Three electrons on a sphere

Three electrons move on a continuous sphere of radius R = 5 bohr. In units of R and ħ²/mR², and with angular momenta l, H = Σ½lᵢ² + ΣV over three pairs, with V = 5/r along the chord r. E is the lowest level of symmetry ⁴P°.

Bounds are rounded outwards (lower ones down, upper ones up). Gaps come from the printed numbers.

Shells l = 0, 1, 2, 3, … have energies 0, 1, 3, 6, … This symmetry first occurs in the configuration spd, and has 1, 1, 1, 1, 1, 1, 1, … multiplets at kinetic energies 4, 7, 9, 12, 13, 14, 16, … So r ≤ 2 gives E ≥ 4 + 3 × 2.5 = 11.5.

In Legendre polynomials 1/r = ΣPₖ and r = 4/3 − (4/5)P₁ − (4/21)P₂ − (4/45)P₃ − … By exchange symmetry and angular momentum J, that state and the first of some other symmetries have these numbers of pairs.
pair | J | ⟨1/r⟩ = ⟨P₀⟩ + ⟨P₁⟩ + … | ⟨r⟩ | ⁴P° | ⁴D° | ⁴F° | ⁴S°
sp, antisymmetric | 1 | 1 − 1/3 = 2/3 | 8/5 | 1 | 1 | 1 | 0
sd, antisymmetric | 2 | 1 + 0 − 1/5 = 4/5 | 48/35 | 1 | 1 | 1 | 0
p², antisymmetric | 1 | 1 + 0 − 1/5 = 4/5 | 48/35 | 0 | 0 | 0 | 3
pd, antisymmetric | 1 | 1 − 1/15 + 1/5 − 9/35 = 92/105 | 48/35 | 1 | 0 | 0 | 0
pd, antisymmetric | 2 | 1 + 1/5 − 1/5 − 3/35 = 32/35 | 128/105 | 0 | 1 | 0 | 0
pd, antisymmetric | 3 | 1 − 2/5 + 2/35 − 3/245 = 158/245 | 1208/735 | 0 | 0 | 1 | 0
For ⁴P°, first order is 4 + 5 × (0.6667 + 0.8000 + 0.8762), so E ≤ 15.715. Bazley's V ≥ Π(ΠV⁻¹Π)⁻¹Π, with Π projecting on this configuration, puts 1/⟨r⟩ for ⟨1/r⟩, giving 4 + 5 × (0.6250 + 0.7292 + 0.7292) ≈ 14.417, but the untouched levels start at 7, so only that much is proved.

Projecting V + c on all products under a kinetic cut leaves the others above cut − 3c. For example 1/(V + 9.6) ≈ 0.0722 − 0.0168P₁ − 0.0106P₂ − 0.00732P₃ − … Against Rayleigh–Ritz there, relative to the Coulomb shift 11.1:
cut | multiplets | c | lower | upper | gap | time
12 | 3 | 0 | 12.000 | 15.213 | 29% | 20 ms
19 | 7 | 1.3 | 15.031 | 15.064 | 0.30% | 40 ms
28 | 15 | 4.3 | 15.043 | 15.055 | 0.11% | 80 ms
44 | 32 | 9.6 | 15.0469 | 15.0515 | 0.041% | 0.44 s
At the last cut c = 0 would give 15.0439. Altogether 15.0469 ≤ E ≤ 15.0515. In the trial state's main configurations, the projected (and trial) state has weight 0.910 (0.910) in spd, 0.043 (0.044) in sdf, 0.035 (0.035) in pd², 0.007 (0.007) in pdg and 0.003 (0.003) in pf², and its pairs average P₁ ≈ −0.245 (−0.245), P₂ ≈ 0.011 (0.011) and P₃ ≈ −0.101 (−0.101).

The same method encloses those other symmetries' lowest levels.
symmetry | first in | first order | lowest level | against E
⁴D° | spd | 4 + 5 × (0.6667 + 0.8000 + 0.9143) ≈ 15.905 | [15.1029, 15.1057] | 0.0514 to 0.0588 above
⁴F° | spd | 4 + 5 × (0.6667 + 0.8000 + 0.6449) ≈ 14.558 | [14.1120, 14.1132] | 0.9337 to 0.9395 below
⁴S° | p³ | 3 + 5 × (2.4000) ≈ 15.000 | [14.1362, 14.1380] | 0.9089 to 0.9153 below